The Hartree–Fock weight in FPO, from energy moments

FPO lies in the yz plane, with z pointing from P to O and F on the +y side. It has F–P = 1.62 Å, P–O = 1.48 Å and ∠FPO = 109°. Ĥ is the Coulomb Hamiltonian of 8 electrons (24 more are frozen) in 7 orbitals: 11a′² 12a′² 3a″² 13a′² of Hartree–Fock (RHF) in cc-pVDZ, and the span of their 3 most occupied MP2 natural virtuals. Its rounded integrals define a finite-basis problem, not the continuum one. Energies are in mEh, with totals counted from E(RHF) = −515.062 Eh. The Fock levels are 11a′ −670 (55% on O), 12a′ −544 (70% on O), 3a″ −521 (73% on O), 13a′ −468 (48% on P), 4a″ 237 (66% on P), 14a′ 569 and 15a′ 751 (62% on P). Percentages are uncertified weights of orbitals on atoms and, below, of vectors in excitations i → a of the RHF determinant (only the largest are listed).

ψ is the lowest of 260 ¹A′ states (in Cs), with energy E₀. Bound w = |⟨Φ|ψ⟩|², for the RHF determinant Φ, from its Lanczos coefficients a_k (diagonal) and b_k, which encode its energy moments, and a sharp floor under the second level. Bounds are rounded outwards. Widths are taken from the printed bounds; other table entries, intermediate steps and diagnostics use unrounded values.

As exceptions, (V/D)², the share of the variance and the share of the slack come from the printed numbers.

The second ¹A′ level (80% 3a″ → 4a″), rounded down, is β = 378. A verified Cholesky factorization of Ĥ − β plus a rank-one term proves that only ψ lies below it (this step needs the whole matrix, and is not timed below). So w is Φ's whole weight below 378. These are the heaviest excitations in ψ, each with the norm V and mean energy D of its part of ĤΦ, and the first-order weight (V/D)² (all uncertified):
excitation | coupling V | energy D | (V/D)² | weight in ψ
3a″² → 4a″² | 153 | 893 | 0.029 | 0.014
12a′ 3a″ → 4a″ 14a′ | 169 | 1400 | 0.015 | 0.0065
3a″ 13a′ → 4a″ 14a′ | 127 | 1291 | 0.0097 | 0.0041
11a′ 3a″ → 4a″ 15a′ | 150 | 1654 | 0.0082 | 0.0037
12a′ 3a″ → 4a″ 15a′ | 113 | 1464 | 0.0060 | 0.0023

Their V² make up 52% of the variance, b₁² = 443.96². With a₁ = 0, Cantelli's inequality gives w ≥ 378²/(378² + 443.96²) ≈ 0.420. Next, a₂ = 2201.22, so the Ritz values are 1100.61 ∓ √(1100.61² + 443.96²) = −86.17 and 2287.39. As E₀ is below the first, averaging (Ĥ − 2287.39)² in Φ gives w ≤ (443.96² + 2287.39²)/2373.56² ≈ 0.964 (Gauss). For the other side, the pivots of the Lanczos matrix minus β start from d₁ = −378, with d₂ = 2201.22 − 378 + 443.96²/378 = 2344.6. Closing the chain with a* = β + b₂²/d₂ = 378 + 836.38²/2344.6 = 676.4 makes β an eigenvalue, with the levels −133.9, 378 and 2633.5 (Gauss–Radau) and the lowest eigenvector (1, −0.3016, 0.3114). No spectrum with these moments has less weight below β (Chebyshev–Markov–Stieltjes), so w ≥ 1/(1 + 0.3016² + 0.3114²) ≈ 0.841.

Repeating this for 8 steps (0.5 ms to find a_k and b_k), the lowest levels also enclose E₀ (Lehmann, Ritz). The last column uses the uncertified w = 0.94918:
k | a_k | b_k | d_k | a* | E₀ ≥ | E₀ ≤ | w ≥ | w ≤ | width/(1 − w)
1 | 0 | 444 | −378 | −143 | −521.5 | 0 | 0.420 | 1 | 11
2 | 2201 | 836 | 2345 | 676 | −134.0 | −86.1 | 0.841 | 0.964 | 2.4
3 | 3500 | 1386 | 2824 | 1058 | −101.5 | −93.8 | 0.929 | 0.956 | 0.53
4 | 3116 | 1656 | 2058 | 1710 | −97.8 | −95.5 | 0.9425 | 0.9519 | 0.18
5 | 3475 | 1005 | 1764 | 951 | −96.65 | −96.21 | 0.9476 | 0.9499 | 0.045
6 | 2538 | 1234 | 1588 | 1338 | −96.46 | −96.33 | 0.94871 | 0.94941 | 0.014
7 | 3036 | 938 | 1698 | 896 | −96.393 | −96.373 | 0.94909 | 0.94924 | 0.0030
8 | 2529 | 1254 | 1633 | 1341 | −96.3839 | −96.3787 | 0.949163 | 0.949206 | 0.00085

At k = 3, 75% of the slack is in the lower bound, whose spectrum puts 0.032 at 378. The true second level has 0.00024, and the heaviest excited levels have 0.0035 at 797 (52% 12a′² → 4a″²), 0.0030 at 1537 (18% 11a′ 3a″ → 4a″ 15a′) and 0.014 at 2187 (17% 11a′² → 15a′²), uncertified. Lowering β to 141 or −2 would leave w ≥ 0.875 or 0.626. Knowing E₀ = −96.38 would give Eckart's w ≥ 378/474.38 ≈ 0.796, and Gordon's w ≤ 1/(1 + (96.38/443.96)²) ≈ 0.955, and then [0.934, 0.952] at k = 2, [0.9463, 0.9498] at k = 3 and [0.9482, 0.9494] at k = 4.

Varying P–O, with new orbitals each time:
P–O | b₁ | a₂ | b₂ | β | w ≥ (Cantelli) | w at k = 2 | w later | heaviest excitation
1.48 Å | 444 | 2201 | 836 | 378 | 0.420 | [0.841, 0.964] | [0.9476, 0.9499] at k = 5 | 1.4% 3a″² → 4a″²
1.70 Å | 465 | 1955 | 883 | 230 | 0.196 | [0.683, 0.952] | [0.9213, 0.9243] at k = 6 | 2.5% 3a″² → 4a″²
2.00 Å | 452 | 1695 | 912 | 94 | 0.041 | [0.406, 0.942] | [0.8523, 0.8567] at k = 8 | 3.3% 13a′ 3a″ → 4a″ 14a′
2.40 Å | 312 | 1762 | 839 | 11 | 0.001 | [0.148, 0.972] | [0.8752, 0.8785] at k = 11 | 3.5% 13a′ → 14a′

So w is lower at 2.00 Å than at any other value shown.